Spin conditions in density-matrix bounds: P₃⁺, (6e, 6o)

The model geometry, chosen for the triplet, is linear, with these bond lengths in Å: P1–P2, P2–P3 1.99. H is the Coulomb Hamiltonian of 6 electrons in the 6 natural orbitals of a CASSCF/cc-pVDZ solution, averaged equally over ³B₁g and ¹B₁g, with 19 inner orbitals (7 ag, 1 b₂g, 1 b₃g, 6 b₁u, 2 b₂u, 2 b₃u) kept full. This finite model is defined by its integrals in double precision, and its lower bounds say nothing about the continuum.

Orbitals (D2h labels; main atomic weights):
1 (b₂u), 2 (b₃u): π(P–P); P2 3p 57%, P1/P3 3p 42%
3 (b₂g), 4 (b₃g): nonbonding π; P1/P3 3p 98%
5 (b₂u), 6 (b₃u): π*(P–P); P1/P3 3p 57%, P2 3p 43%

The determinant Φ with occupations |221100⟩ and unpaired spins up lies at −1021.8413 hartree. E is H's lowest triplet eigenvalue, in millihartree (mEh) from there, and −E will be called the correlation energy. How much does each way of imposing the spin tighten the lower bound, and can the bounds order the triplet and the singlet of this H?

Energy bounds are rounded outwards (lower ones down, upper ones up). The gaps and percentages that follow come from the printed numbers.

⟨H⟩ is linear in the one- and two-electron density matrices (the moments), so its minimum under conditions that every state obeys is a lower bound, here certified in interval arithmetic. The minimizing moments are called the optimum. With annihilators a, occupations n = a†a and their total N, ⟨B†B⟩ ≥ 0 for any linear combination B of monomials aa (D), a†a† (Q) or a†a (G). For aaa (T1) or a†aa (T2), the three-electron terms cancel in ⟨B†B + BB†⟩ ≥ 0. T2′ is ⟨B†B + CC†⟩ ≥ 0, where C is of type a†aa and B adds single annihilators to it.

Full CI (51 ³B₁g functions) gives a state Ψ with the leading weights |221100⟩ 0.823, |121110⟩ 0.049, |211101⟩ 0.049, |111111⟩ 0.020, |021120⟩ 0.017, |201102⟩ 0.017 and occupations 1.877, 1.877, 1.001, 1.001, 0.122, 0.122. Ψ proves E ≤ −92.235 and is numerically exact, so a lower bound's gap to that is its own slack. The lowest singlet (¹Ag, led by |222000⟩ 0.424, |220200⟩ 0.424) is at most −59.368, the lowest quintet (⁵B₁g, led by |121110⟩ 0.446, |211101⟩ 0.446) is at most 36.0 and the lowest septet (⁷B₁g, led by |111111⟩ 1.00) is at most 165.6.

With only ⟨X(N − 6)⟩ = 0, for X = 1 or a†a, every spin is admitted. ⟨X(S_z − 1)⟩ = 0 admits every S ≥ 1. ⟨S²⟩ = 2 on spin-averaged moments admits mixtures, such as 2/3 singlet and 1/3 quintet (2/3×0 + 1/3×6 = 2). Those trial states give 2/3×(−59.368) + 1/3×36.0 ≈ −27.6, which is above E, so this mixture does no harm. One can also fix ⟨S²⟩ together with any S_z of the triplet. In the top component, S_z = 1, which is Ψ's and has 4 ↑ and 2 ↓ electrons, ⟨S₋S₊⟩ = 2 − 1×2 = 0, so ⟨XS₊⟩ = 0 as well.

Lower bounds on E, with gaps over the correlation energy:
imposed | moments | DQG | DQG+T1 | DQG+T1+T2′ | seconds | ⟨S²⟩ at DQG
no spin | 117 | −113.0 (23%) | −102.95 (12%) | −95.07 (3.1%) | 0.1/0.2/0.6 | 1.51
S², averaged | 117 | −108.22 (17%) | −101.18 (9.7%) | −95.04 (3.0%) | 0.1/0.2/0.6 | 2.00
S_z = 1 alone | 274 | −98.43 (6.7%) | −94.89 (2.9%) | −93.180 (1.0%) | 0.2/0.4/1.9 | 2.01
S², S_z = 0 | 274 | −107.60 (17%) | −99.35 (7.7%) | −94.71 (2.7%) | 0.3/0.4/1.9 | 2.00
S², S_z = 1, S₊ | 274 | −98.26 (6.5%) | −94.84 (2.8%) | −93.049 (0.88%) | 0.3/0.5/1.9 | 2.00

The top component closes 62% of the averaged DQG gap.

With S_z = 1 alone, the DQG optimum breaks ⟨XS₊⟩ = 0 for X = a†₄↓a₄↑.
term of XS₊ | Ψ | that optimum
a†₁↑a†₄↓a₄↑a₁↓ | −0.020 | −0.018
a†₂↑a†₄↓a₄↑a₂↓ | −0.005 | −0.006
a†₃↑a†₄↓a₄↑a₃↓ | 0.017 | 0.016
n₄↓ − n₄↑n₄↓ | 0.032 | 0.042
a†₄↓a†₅↑a₅↓a₄↑ | −0.019 | −0.019
a†₄↓a†₆↑a₆↓a₄↑ | −0.005 | −0.004
sum | 0.000 | 0.011

Even in the top component, the DQG optimum violates T1, for example on orbitals 1, 2 [π(P–P)] and 3, 4 [nonbonding π]. Take B₁ = a₄↑a₂↓a₁↓ and B₂ = a₄↓a₄↑a₃↓ (braces are anticommutators).
rounded mean of | Ψ | DQG
{B₁†, B₁} = n₁↓n₂↓n₄↑ + (1−n₁↓)(1−n₂↓)(1−n₄↑) = 1 − n₁↓ − n₂↓ − n₄↑ + n₁↓n₂↓ + n₁↓n₄↑ + n₂↓n₄↑ | 0.851 | 0.853
{B₂†, B₂} = n₃↓n₄↑n₄↓ + (1−n₃↓)(1−n₄↑)(1−n₄↓) | 0.004 | 0.000
{B₁†, B₂} = −[n₄↑ + (1−n₄↑)]a†₁↓a†₂↓a₄↓a₃↓ = −a†₁↓a†₂↓a₄↓a₃↓ | −0.049 | −0.074
In the last column B₂ has a mean square of about zero, which by Cauchy–Schwarz leaves no room for such a cross term. For B = B₁ + 7B₂, ⟨B†B + BB†⟩ = 0.853 + 49×0.000 − 14×0.074 = −0.183, against 0.361 in Ψ. Alone, this 2×2 block gives E ≥ −98.21, closing 0.8% of the gap.

There too, the DQG optimum violates T2, for example on orbitals 1 [π(P–P)], 3, 4 [nonbonding π] and 6 [π*(P–P)]. Take B₁ = a†₄↓a₆↑a₃↓ and B₂ = a†₁↓a₃↓a₃↑.
rounded mean of | Ψ | DQG
{B₁†, B₁} = n₃↓(1−n₄↓)n₆↑ + (1−n₃↓)n₄↓(1−n₆↑) = n₄↓ − n₃↓n₄↓ + n₃↓n₆↑ − n₄↓n₆↑ | 0.053 | 0.059
{B₂†, B₂} = (1−n₁↓)n₃↑n₃↓ + n₁↓(1−n₃↑)(1−n₃↓) | 0.006 | 0.001
{B₁†, B₂} = −[n₃↓ + (1−n₃↓)]a†₁↓a†₆↑a₄↓a₃↑ = −a†₁↓a†₆↑a₄↓a₃↑ | −0.014 | −0.021
In the last column the cross term's size exceeds the Cauchy–Schwarz limit √(0.059×0.001) = 0.008. For B = B₁ + 2B₂, ⟨B†B + BB†⟩ = 0.059 + 4×0.001 − 4×0.021 = −0.021, against 0.021 in Ψ. Alone, this 2×2 block gives E ≥ −98.24, closing 0.3% of the gap.

With averaged moments, the DQG optimum violates T1, for example on orbitals 2 [π(P–P)], 3 [nonbonding π] and 6 [π*(P–P)]. For B = a₆↑a₃↑a₂↑, {B†, B} = n₂↑n₃↑n₆↑ + (1−n₂↑)(1−n₃↑)(1−n₆↑) = 1 − n₂↑ − n₃↑ − n₆↑ + n₂↑n₃↑ + n₂↑n₆↑ + n₃↑n₆↑ has the mean 0.004 in the averaged Ψ, but −0.006 in that optimum.

The singlet is bounded with averaged moments and ⟨S²⟩ = 0. With the top component's bounds and the two trial energies, that encloses its height above the triplet.
conditions | singlet ≥ | at least | at most
DQG | −93.2 | −93.2 − (−92.235) = −0.965 | −59.368 − (−98.26) = 38.892
DQG+T1 | −72.99 | −72.99 − (−92.235) = 19.245 | −59.368 − (−94.84) = 35.472
DQG+T1+T2′ | −65.35 | −65.35 − (−92.235) = 26.885 | −59.368 − (−93.049) = 33.681
DQG+T1 proves that the triplet is the lower of the two in these orbitals, and the last rung pins the splitting to a width of 6.796, or 21% of the trial energies' difference.